CH₃ torsion in acetophenone: the A–E splitting

The CH₃ group of acetophenone (SMILES CC(=O)c1ccccc1), with the dihedral O–C–C–C near 0°, turns about its C–C bond. In cm⁻¹, on 2π-periodic functions,

H = −5.3 d²/dφ² + V, V = 585(1 − cos 3φ)/2 − 18(1 − cos 6φ)/2.

V was fitted to MP2/def2-TZVP energies along a relaxed scan, and F = 5.3 comes from the reduced moment of inertia; the rounded numbers define H.

H mixes the waves exp(imφ) only within a class of m modulo 3. Let E_A and E_E be the lowest levels for m ≡ 0 and m ≡ 1, and bound δ = E_E − E_A. All claims are about this model, not about experiment.

Bounds, including derived ones, are rounded outwards (lower ones down, upper ones up). Widths, ratios and the difference of two Ritz values come from the printed numbers.

With c = cos 3φ, V = 274.5 − 292.5c + 18c² ≥ 0. The positive function exp(bc) has local energy Hψ/ψ = V + 47.7(bc − b²(1 − c²)). At b = 1.53 that is 162.8391 − 219.519c + 129.6609c², least at c = 0.847, so by Barta's inequality both levels are at least 69.92.

In plane waves the diagonal is 5.3m² + 283.5, and m is coupled to m ± 3 by −146.25 and to m ± 6 by 4.5. For E_E keep the 5 waves m = −5, −2, 1, 4, 7, whose diagonal entries are 416, 304.7, 288.8, 368.3, 543.2. The lowest eigenvector of this block is about (0.243, 0.581, 0.665, 0.385, 0.115), and gives E_E ≤ 78.90.

Since V ≥ 0 and E_E ≤ 78.9, on the omitted waves H − E_E is at least the diagonal matrix 5.3m² − 78.9, which is 260.3 at m = −8, 451.1 at m = 10, 562.4 at m = −11 and 816.8 at m = 13, and larger beyond. Eliminating them (a Schur complement) therefore takes at most Σₘ H_am H_mb/(5.3m² − 78.9) from the block, as a matrix in a and b. The corners lose 146.25²/260.3 + 4.5²/562.4 = 82.207 at m = −5 and 146.25²/451.1 + 4.5²/816.8 = 47.440 at m = 7; the off-diagonal entries beside them lose −2.53 and −1.46, and the diagonal loses 0.0778 at m = −2 and 0.0449 at m = 4. With 72.88 subtracted from its diagonal, the lowered block has the positive pivots 260.9, 152.6, 80.37, 44.31, 0.014. So E_E ≥ 72.88.

Keeping more waves of least |m| in each class gives:

waves | E_A | E_E | δ | width/final δ | time
1 | ≤ 283.5 | ≤ 288.9 | no bound | – | 2 ms
3 | [−28, 102] | [−480, 105] | [−582, 133] | 530000 | 100 ms
5 | [74.57, 78.08] | [72.88, 78.90] | [−5.2, 4.4] | 7100 | 20 ms
7 | [76.209, 76.283] | [76.18, 76.34] | [−0.11, 0.14] | 180 | 40 ms
9 | [76.23135, 76.23198] | [76.2324, 76.2342] | [0.0004, 0.0029] | 1.8 | 60 ms
11 | [76.2314795, 76.2314814] | [76.2328332, 76.2328406] | [0.0013518, 0.0013611] | 0.0069 | 80 ms
13 | [76.231479859, 76.231479861] | [76.232834457, 76.232834466] | [0.001354596, 0.001354607] | 8.1×10⁻⁶ | 100 ms

With 1 wave the omitted floor, 47.7 at |m| = 3, is not above the rounded upper bound 283.5, so E_A has no Schur bound. Barta's bound misses E_A by 6.3, or 4700 times δ, and the Schur bound overtakes it with 5 waves. The two levels' brackets separate with 9 waves. The difference of two Ritz values is no bound: with 7 waves it is 0.057. For acetophenone the splitting is 40.609 to 40.611 MHz, 0.000256 of the free rotor's value 5.3 cm⁻¹.

Changing one thing at a time:

change | waves | E_A | δ | lower end/0.001354596
CD₃ (F = 2.68) | 17 | [54.653, 54.654] | [4.396×10⁻⁶, 4.397×10⁻⁶] | 0.00325
CT₃ (F = 1.81) | 21 | [45.067, 45.068] | [6.114×10⁻⁸, 6.115×10⁻⁸] | 4.51×10⁻⁵
cos 6φ term dropped | 15 | [80.421, 80.422] | [0.00115388, 0.00115389] | 0.852
coefficient 585 lowered to 500 | 13 | [69.646, 69.647] | [0.003460, 0.003461] | 2.55
coefficient 585 raised to 670 | 15 | [82.324, 82.325] | [0.0005614, 0.0005615] | 0.414

Without the term in cos 6φ H is Mathieu's operator with q = 585/47.7 ≈ 12.2642. The deep-well formula 286.2·√(2/π)·q^(3/4)·exp(−4√q) gives 0.001234, which is 1.07 times the certified 0.00115388.

Gaps and ratios use the printed bounds unless stated. Intermediate decimals and uncertified values are each rounded from full precision. The final splitting is the row with 13 waves.